Jaynes–Cummings–Hubbard model on the three-leg ladder at filling 1

Each site of the infinite three-leg ladder (A sites on the middle leg, B sites on the outer two) holds any number of photons a, and one two-level atom with lowering operator σ, so that n = a†a + σ†σ counts excitations. An A site (1/3 of all) has 2 middle bonds and 2 rung bonds, and a B site has 2 outer bonds and 1 rung bond.
H = −Σ_middle K_ij − ½ Σ_outer K_ij − ½ Σ_rung K_ij + Σ u_i, with K_ij = a_i†a_j + h.c. and u = −30σ†σ − 30(a†σ + σ†a).
Bound e, the lowest energy per site at mean density ⟨n⟩ = 1.

Bounds and percentage ranges are rounded outwards (lower ends down, upper ends up), and the tail's coefficients down. Gaps and other percentages come from the printed numbers.

Anderson's bound writes H as a sum of overlapping cluster Hamiltonians h, each at least its lowest level. A chemical potential handles the density: replacing u by v = u + 18n shifts e by 18. Each h conserves N = Σ n, so small N can be diagonalized (levels at or near the minimum are rounded down, to certified floors). For the tail of large N, h is bounded by a sum of one-site floors, since ±K_ij ≤ n_i + n_j, and a tangent to the lower polariton, −15 − √(225 + 900n), gives u ≥ −3125/76 − (180/19)n.
A middle bond has h = −K₁₂ + (1/3)(v₁ + v₂). On |σ, σ⟩, |a, σ⟩, |a, a⟩, |aσ, 0⟩, |a², 0⟩ (symmetrized) it is [−8, −10√2, 0, 0, 0; −10√2, 2, −10√2, −1, 0; 0, −10√2, 12, 0, −2; 0, −1, 0, 2, −10√2; 0, 0, −2, −10√2, 12]. For N = 0…3 the lowest levels are 0, −10.46586, −20.417346, −19.49441. For whole n the floor is (35/19)n − 13.707 ≥ 1.8n − 13.707 on each end, so h ≥ 1.8N − 27.414, which is at least −20.214 from N = 4 on.
An outer bond has h = −½K₁₂ + (1/3)(v₁ + v₂). For N = 0…3 the lowest levels are 0, −10.32079, −20.374845, −18.82487. For whole n the floor is (89/38)n − 13.707 ≥ 2n − 13.707 on each end, so h ≥ 2N − 27.414, which is at least −19.414 from N = 4 on.
A rung bond, from A to B, has h = −½K₁₂ + (1/6)v₁ + (1/3)v₂. For N = 0…5 the lowest levels are 0, −10.18716, −15.290325, −14.48575, −13.36327, −12.03542. For whole n the floor is (35/38)n − 6.8531 ≥ 0.92n − 6.8531 on A and (89/38)n − 13.707 ≥ 0.92n − 13.707 on B, so h ≥ 0.92N − 20.5601, which is at least −15.0401 from N = 6 on.
So e ≥ −18 + 1/3 × (−20.417346) + 2/3 × (−20.374845) + 2/3 × (−15.290325) ≥ −48.58257.

Trial states bound e from above. The best Gutzwiller product of one-site states that was found has n = 1 on B, and n = 1 on A. On-site energy −48.5410197 and hopping 0 give e ≤ −48.54101. Products of clusters of 2 sites, holding 1/2 of the middle bonds and 1/2 of the outer bonds, give −48.54574. A pair gas starts from n = 1 everywhere, each site in its lowest state, with energy −48.54102. Exciting a bond to the normalized first-order correction to its two sites costs Δ = 37.16, with matrix element τ = 0.8378, 0.4189 and 0.4189 on middle, outer and rung bonds. Let ψ be the square root of a distribution that excites disjoint bonds with weight y² each, y = 0.022, 0.011 and 0.011. As ψ ≥ 0 and no off-diagonal element of H is positive, other hops can be dropped, and a bond that is excited with probability w adds at most w(Δ − 2τ/y). The monomer–dimer recursion gives w ≥ 0.0004830, 0.0001209 and 0.0001208. With 1/3, 2/3 and 2/3 bonds per site that adds at most −0.01256, so e ≤ −48.55358. Matrix-product states of bond dimension 2, 4, 8 and 12 give −48.54575, −48.55050, −48.55051 and −48.55070.

In the table, a cluster's bonds first have equal weights within a class, each with its share of its ends. Then each u, n and bond gets its own weight. The chemical potential is optimized for every entry. Sectors up to the listed N (lower for a row's smaller clusters) are certified one by one, on symmetric states, which hold the lowest level by Perron–Frobenius. A star is all the bonds at one site. An asterisk means that the tail's floor is reached, so a higher N could do better. Gaps from the reweighted bounds to −48.55358 are relative to T = 0.0245, the size of the retained hopping energy in the pair gas.
clusters | sites | N ≤ | states in the largest sector | e ≥ (equal) | e ≥ (reweighted) | gap | seconds
bonds | 2, 2, 2 | 18 | 72 | −48.58251 | −48.57898 | 104% | 0.4
pairs of adjacent bonds of one class | 3, 3, 3 | 10 | 211 | −48.57028 | −48.56553* | 49% | 0.8
4-rings | 4 | 12 | 2348 | −48.56438 | −48.56438 | 44% | 0.4
stars | 5, 4 | 23 | 102460 | −48.56001 | −48.55537 | 7.3% | 100

Once averaged over the lattice's symmetries, a state has the same ⟨n⟩, ⟨u⟩ and ⟨K⟩ throughout each class, and reweighting exploits that. The optimum of the equally weighted stars has these uncertified averages:
part | averages | its best share of the class's u or K
α: 1 A site of degree 4 | ⟨n⟩ = 1.00, ⟨u⟩ = −48.495 | 0.84
β: 2 A sites of degree 1 | ⟨n⟩ = 1.00, ⟨u⟩ = −48.520 | 0.08
γ: 2 B sites of degree 1 | ⟨n⟩ = 1.00, ⟨u⟩ = −48.533 | 0.03
2 middle bonds α–β | ⟨K⟩ = 0.05 | 1.00
2 rung bonds α–γ | ⟨K⟩ = 0.03 | 0.48
δ: 1 B site of degree 3 | ⟨n⟩ = 1.00, ⟨u⟩ = −48.525 | 0.89
ε: 2 B sites of degree 1 | ⟨n⟩ = 1.00, ⟨u⟩ = −48.534 | 0.08
ζ: 1 A site of degree 1 | ⟨n⟩ = 1.00, ⟨u⟩ = −48.536 | 0.08
2 outer bonds δ–ε | ⟨K⟩ = 0.03 | 1.00
1 rung bond δ–ζ | ⟨K⟩ = 0.03 | 0.52
After reweighting, ⟨u⟩ = −48.512 to −48.504 on A sites, ⟨u⟩ = −48.530 to −48.528 on B sites, ⟨K⟩ = 0.05 on middle bonds, ⟨K⟩ = 0.02 on rung bonds and ⟨K⟩ = 0.02 on outer bonds. Leaving the weights of n, of u or of the bonds unoptimized gives −48.55835, −48.55992 or −48.55582. With all weights free, also making equivalent sites agree on every P(n) up to n = 4 gives −48.55444. Thus −48.55444 ≤ e ≤ −48.55358, and the Gutzwiller bound is too high by 51% to 55% of T.

With the hopping scaled by s, using reweighted 4-rings (the Gutzwiller bound stays at −48.54101):
s | e ≥
1/4 | −48.54248
1/2 | −48.54685
3/4 | −48.55414
5/4 | −48.57756
3/2 | −48.59331
2 | −48.63445
As e is concave in s, the true hopping energy at s = 1 is at least (−48.59331 + 48.55358)/0.5 = −0.07946 and at most (−48.55358 + 48.54248)/0.75 = −0.0148.